The order of levels in a cubic potential in three dimensions

A particle in three dimensions has H = −∇² + V with V = r³/2 (ħ²/2m = 1). Let E(n, ℓ) be the level with n radial nodes and angular momentum ℓ ≥ 0. Place E(1, 0) among the nodeless levels E(0, ℓ).

Bounds are rounded outwards (lower ones down, upper ones up). Percentages come from the rounded numbers as printed.

Sector ℓ = 0. Here ∇²ψ = ψ″ + 2ψ′/r, with weight r². The harmonic potential V₀ = 36r²/25 has levels eₙ = (6/5)(4n + 3). Since
  V − V₀ + 9/5 = r³/2 − 36r²/25 + 9/5 = (r − 2)²(r/2 + 1/5) + (9/25)(r − 5/3)² ≥ 0
min–max gives E(1, 0) ≥ 42/5 − 9/5 = 33/5.

Take φ = r² e^(−3r) and the orthogonal χ = (r − 7/6)φ. Matrix elements are taken as (g, Hh) = ∫(g′h′ + Vgh). Averaging over the normalized φ², ⟨rⁿ⁺¹⟩/⟨rⁿ⟩ = (n + 7)/6, so ⟨1/r²⟩ = 6/5, ⟨1/r⟩ = 1, ⟨r⟩ = 7/6, ⟨r²⟩ = 14/9, ⟨r³⟩ = 7/3, ⟨r⁴⟩ = 35/9 and ⟨r⁵⟩ = 385/54. Then
  (φ, Hφ) = ⟨r³/2 + 9 − 12/r + 4/r²⟩ = 7/6 + 9 − 12 + 24/5 = 89/30
  (φ, Hχ) = ⟨r⁴/2 − 7r³/12 + 9r − 51/2 + 20/r − 14/(3r²)⟩ = 35/18 − 49/36 + 21/2 − 51/2 + 20 − 28/5 = −1/60
  (χ, Hχ) = ⟨r⁵/2 − 7r⁴/6 + 49r³/72 + 9r² − 39r + 225/4 − 91/(3r) + 49/(9r²)⟩ = 385/108 − 245/54 + 343/216 + 14 − 91/2 + 225/4 − 91/3 + 98/15 = 1691/1080
  ‖χ‖² = ⟨r² − 7r/3 + 49/36⟩ = 14/9 − 49/18 + 49/36 = 7/36
The Ritz values solve (E − 89/30)(E − 1691/210) = 1/700, so E(0, 0) ≤ 1157/210 − √((89/35)² + 1/700) < 2.97 and E(1, 0) ≤ 1157/210 + √((89/35)² + 1/700) < 8.06.

Sector ℓ = 1, where ψ = rf(r) times a harmonic and the weight is r⁴. The state f = e^(−a²r²/2) has ⟨rⁿ⁺²⟩/⟨rⁿ⟩ = (n + 5)/(2a²) and ⟨r⟩ = 8/(3√π·a), and kinetic energy 5a²/2. So ⟨H⟩ = 5a²/2 + 4/(√π·a³), which has a minimum near a = 1.06, and a = 9/8 gives E(0, 1) ≤ 405/128 + 2048/(729√π) < 4.75.

Sector ℓ = 3, where ψ = r³f(r) times a harmonic and the weight is r⁸. Here H ≥ inf U with U = V + div W − W² and div W = W′ + 8W/r. For W = 5r/4,
  div W = 45/4 and W² = 25r²/16
  U = r³/2 − 25r²/16 + 45/4
  U − 573/64 = r³/2 − 25r²/16 + 147/64 = (r − 2)²(r/2 + 5/48) + (1/3)(r − 19/8)² ≥ 0
so E(0, 3) ≥ 573/64 > 8.95.

So E(0, 1) < E(1, 0) < E(0, 3), with 6.60 ≤ E(1, 0) ≤ 8.06, a width of 32% of its numerical height above E(0, 0). These bounds don't place E(0, 2). Numerically (uncertified), E(1, 0) ≈ 7.216, E(0, 0) ≈ 2.615, E(0, 1) ≈ 4.693, E(0, 2) ≈ 6.934 and E(0, 3) ≈ 9.302.